A particle in a floor plan of eleven rectangles

· A B · ·
C D E F G
H I J K ·

The columns are 1, 4, 2, 1 and 2 wide, and the rows, from the top, 1, 1 and 1 high. Bound the lowest eigenvalue λ of the continuum −∇² in the lettered region, with ψ = 0 on its walls. How is the kinetic energy shared between the directions?

Bounds, including the ranges in percent, are rounded outwards (lower ones down, upper ones up). Gaps and those ranges come from the printed bounds.

Enlarging the region lowers λ, so the enclosing 10×3 box gives λ ≥ π²(1/100 + 1/9) ≥ 1.195. Rounding it into a disc of the same area 24 also lowers it (Faber–Krahn), so λ ≥ 2.4048²π/24 ≥ 0.7570. Along a wall-to-wall chord of length ℓ, the kinetic energy is at least π²/ℓ² per unit probability. Summed over the axis-parallel chords through a point, 1/ℓ² is 1/100 + 1/9 = 109/900 in D and E; 1/64 + 1/9 = 73/576 in I and J; 1/36 + 1/9 = 5/36 in A and B; 1/100 + 1/4 = 13/50 in C and F; 1/64 + 1/4 = 17/64 in H and K; 1/100 + 1 = 101/100 in G. So λ ≥ 109π²/900 ≥ 1.195.

The inscribed 6×3 rectangle ABDEIJ gives λ ≤ 5π²/36 ≤ 1.371. A better trial state mixes the normalized ground states of two rectangles, each extended by zero: u₁ on ABDEIJ (6×3, level 1.371) and u₂ on CDEFHIJK (8×2, level 2.622). Where they overlap, (∫uᵢuⱼ, ∫∇uᵢ·∇uⱼ) is (0.781, 0.978) for u₁u₂. These are rounded to the safe side, and ψ = 50u₁ + 3u₂ has ∫ψ² ≥ 2743.3 and ∫|∇ψ|² ≤ 3744.498, so λ ≤ 1.365.

Hersch's method gives each shared edge its own number p, and adds p∫ψ² over that edge to the energy on one side and −p∫ψ² on the other, which changes nothing in total. Each rectangle then separates into intervals with these Robin coefficients at their ends (∞ at walls), and λ is at least the lowest rectangle's level. The table gives each interval's two coefficients and its ground state, with rounded constants and coordinates measured within the rectangle, and adds up the exact levels, each rounded down.

rectangle | x ends: ground state | y ends: ground state | level ≥
A | (∞, 0.228): sin(0.500x) | (−0.624, ∞): sin(1.02(1−y)) | 0.249 + 1.046 = 1.295
B | (−0.228, ∞): sin(0.605(2−x)) | (−0.669, ∞): sin(0.964(1−y)) | 0.366 + 0.929 = 1.295
C | (∞, −1.587): sinh(1.41x) | (0.442, ∞): sin(1.81(1−y)) | −1.982 + 3.277 = 1.295
D | (1.587, 0.213): sin(0.438x + 0.27) | (0.594, 0.624): cos(1.05y − 0.51) | 0.192 + 1.103 = 1.295
E | (−0.213, 1.532): sin(0.416(2−x) + 0.27) | (0.574, 0.669): cos(1.06y − 0.50) | 0.173 + 1.122 = 1.295
F | (−1.532, 2.928): sinh(1.48(1−x) + 0.56) | (0.572, ∞): sin(1.87(1−y)) | −2.193 + 3.489 = 1.296
G | (−2.928, ∞): sinh(2.93(2−x)) | (∞, ∞): sin(πy) | −8.573 + 9.869 = 1.296
H | (∞, −1.067): sinh(0.451x) | (∞, −0.442): sin(1.22y) | −0.204 + 1.499 = 1.295
I | (1.067, 0.203): sin(0.414x + 0.37) | (∞, −0.594): sin(1.06y) | 0.171 + 1.123 = 1.294
J | (−0.203, 0.961): sin(0.348(2−x) + 0.35) | (∞, −0.574): sin(1.08y) | 0.120 + 1.174 = 1.294
K | (−0.961, ∞): sin(0.341(1−x)) | (∞, −0.572): sin(1.09y) | 0.116 + 1.179 = 1.295

Hence λ ≥ 1.294, set by I and J. Subdividing tightens this. Each row below uses the optimal p on its grid for the lower bound, and Rayleigh–Ritz with piecewise biquadratic functions for the upper one. Graded parts grow as 1:3:5:… from both ends.

parts per side | numbers p | functions | lower | upper | gap/upper | time
1 | 14 | 29 | 1.295 | 1.322 | 2.0% | 8 ms
2 equal | 72 | 145 | 1.302 | 1.317 | 1.1% | 20 ms
4 equal | 320 | 641 | 1.3075 | 1.3143 | 0.52% | 40 ms
8 equal | 1344 | 2689 | 1.3104 | 1.3137 | 0.25% | 0.2 s
8 graded | 1344 | 2689 | 1.3118 | 1.3133 | 0.11% | 0.2 s
16 graded | 5504 | 11009 | 1.31280 | 1.31323 | 0.033% | 0.6 s

The certificate's 1.294 closes 84% of the gap between the chords' 1.195 and the upper bound 1.31323.

Let T be the ground state's kinetic energy along the x axis. Multiplying that term by t is the same as dividing lengths along the axis by √t, and the new level is at most 1.31323 + (t − 1)T.

t | lower | upper | hence
0.25 | 1.1565 | 1.1568 | T ≤ 0.209
0.64 | 1.2399 | 1.2405 | T ≤ 0.204
0.81 | 1.2746 | 1.2753 | T ≤ 0.204
1.21 | 1.3536 | 1.3545 | T ≥ 0.192
1.44 | 1.3979 | 1.3990 | T ≥ 0.192
4 | 1.8616 | 1.8638 | T ≥ 0.182

With 1.31280 ≤ λ ≤ 1.31323, T is 14% to 16% of λ along x (the best trial state has 15.1%).